Four strictly correlated electrons in a dome-shaped dot with a Gaussian core

In the continuous plane, four electrons have a density ρ that is the sum of a part ∝ exp(−r²), holding 0.5, and a part ∝ (1 − r²/16) for r < 4, holding 3.5. Pairs at distance d repel with w = 1/d. V is the least mean repulsion of any plan, a joint distribution of the 4 positions with density ρ.

Bounds on V and on integrals are rounded outwards (lower ones down, upper ones up), and percentages come from the printed numbers. The tangent's constant term is rounded down.

For a closed-form bound, project each position stereographically to a unit vector X in three dimensions, with r = 1.9 on the equator. Then 1/d = cc′/|X − X′| for c² = 3.8/(3.61 + r²). By its tangent in |X − X′|² near 1.65², 1/|X − X′| is at least 0.6864 + 0.2226 X·X′. The pair sums are squares of Σc and ΣcX less self-terms, and a mean square is at least the squared mean. With ∫ρc ≥ 2.903, ∫ρc² ≤ 2.214 and |∫ρcX| ≥ 0.44, this gives V ≥ ½[0.6864(2.903² − 2.214) + 0.2226(0.44² − 2.214)] ≥ 1.90.

Upper bounds. The mean number N(r) within r is 1, 2, … at r = 1.21, 1.98, 2.73. Cut ρ into 1600 thin annuli of equal weight, deal them into 400 equally likely configurations, optimize each one's angles and rotate it at random. Placing electrons at N(r) = t, 1 + t, 2 + t, … for 0 < t < 1 gives V ≤ 1.96426, the zigzag t, 2 − t, 2 + t, 4 − t gives 1.92880, and annealing the deal gives 1.92639 (3 s).

Lower bounds. Suppose w ≥ g = u(r) + u(r′) + Σ_{l≤L} K_l(r, r′) cos lθ at all radii and mutual angles θ, where each kernel K_l is positive semidefinite. Summed over all pairs and self-pairs, its term is a sum of squared multipole moments, which average at least those of ρ (zero for l > 0). So V ≥ 3∫ρu + ½∬ρρK₀ − ½Σ∫ρK_l(r, r). A semidefinite program finds g in 18 radial splines, and interval arithmetic checks it everywhere, lowering it slightly where needed. Gaps to the best plan are relative to its repulsion:
L | unknowns | V ≥ | gap | time | g at r = r′ = 2
0 | 171 | 1.64351 | 15% | 5 s | 0.250
1 | 342 | 1.91095 | 0.80% | 5 s | 0.344 + 0.114 cos θ
2 | 513 | 1.92577 | 0.032% | 7 s | 0.374 + 0.148 cos θ + 0.024 cos 2θ
3 | 684 | 1.92590 | 0.025% | 9 s | 0.374 + 0.149 cos θ + 0.024 cos 2θ
Terms of g under 0.0005 in size are left out.

So 1.92590 ≤ V ≤ 1.92639. What follows is uncertified.

The bound's derivative approximates the Kantorovich potential v = δV/δρ; a trap −v would balance the repulsion. The last three columns are averages over the best plan, for an electron at r and for the count within r:
r | N(r) | ρ | v − v(3.5) | r² × outward force | distance to nearest neighbour | count's variance
0.48 | 0.20 | 0.26 | 0.755 | 0.04 | 2.3 | 0.16
0.88 | 0.60 | 0.21 | 0.674 | 0.18 | 2.4 | 0.24
1.2 | 0.98 | 0.16 | 0.591 | 0.40 | 2.4 | 0.04
1.5 | 1.36 | 0.14 | 0.506 | 0.64 | 2.4 | 0.23
1.8 | 1.75 | 0.12 | 0.419 | 0.94 | 2.3 | 0.18
2.1 | 2.16 | 0.10 | 0.332 | 1.29 | 2.5 | 0.21
2.4 | 2.56 | 0.090 | 0.248 | 1.54 | 2.5 | 0.25
2.7 | 2.96 | 0.076 | 0.171 | 1.76 | 2.6 | 0.07
3.1 | 3.44 | 0.056 | 0.0798 | 2.05 | 2.9 | 0.25
3.5 | 3.81 | 0.033 | 0 | 2.29 | 3.3 | 0.16

How closely the rounded series for g follow w at r = r′ = 2:
θ | w | L = 1 | L = 2 | L = 3
15° | 1.915 | 0.454 | 0.538 | 0.539
30° | 0.966 | 0.443 | 0.514 | 0.515
45° | 0.653 | 0.425 | 0.479 | 0.479
60° | 0.500 | 0.401 | 0.436 | 0.437
75° | 0.411 | 0.374 | 0.392 | 0.392
90° | 0.354 | 0.344 | 0.350 | 0.350
105° | 0.315 | 0.314 | 0.315 | 0.315
120° | 0.289 | 0.287 | 0.288 | 0.288
150° | 0.259 | 0.245 | 0.258 | 0.257
180° | 0.250 | 0.230 | 0.250 | 0.249

Each program's dual is a relaxed pair distribution. In any plan 4 + 2⟨Σ_{i<j} cos lθ⟩ is a mean square, but these distributions need to keep it nonnegative only for l ≤ L:
l | L = 1 | L = 2 | L = 3 | plan
1 | 0.2 | 0.3 | 0.3 | 0.3
2 | −5 | 0.3 | 0.4 | 0.2
3 | 12 | 2.7 | 4 | 2.6
4 | 6 | 10 | 9 | 9
5 | −2.8 | 0.6 | 0.8 | 2.4
6 | 6 | 5 | 3 | 2.8

Some of the plan's configurations, as radii and angles from the outermost, with their repulsion before rounding:
2.8 at 0°, 2.7 at 137°, 1.9 at 248°, 0.33 at 63°: repulsion 1.92
3.1 at 0°, 2.4 at 153°, 1.8 at 257°, 0.59 at 61°: repulsion 1.92
3.3 at 0°, 2.2 at 163°, 1.6 at 265°, 0.79 at 66°: repulsion 1.93
3.6 at 0°, 2.1 at 169°, 1.5 at 272°, 0.97 at 67°: repulsion 1.92
3.6 at 0°, 2.1 at 177°, 1.3 at 278°, 1.1 at 75°: repulsion 1.93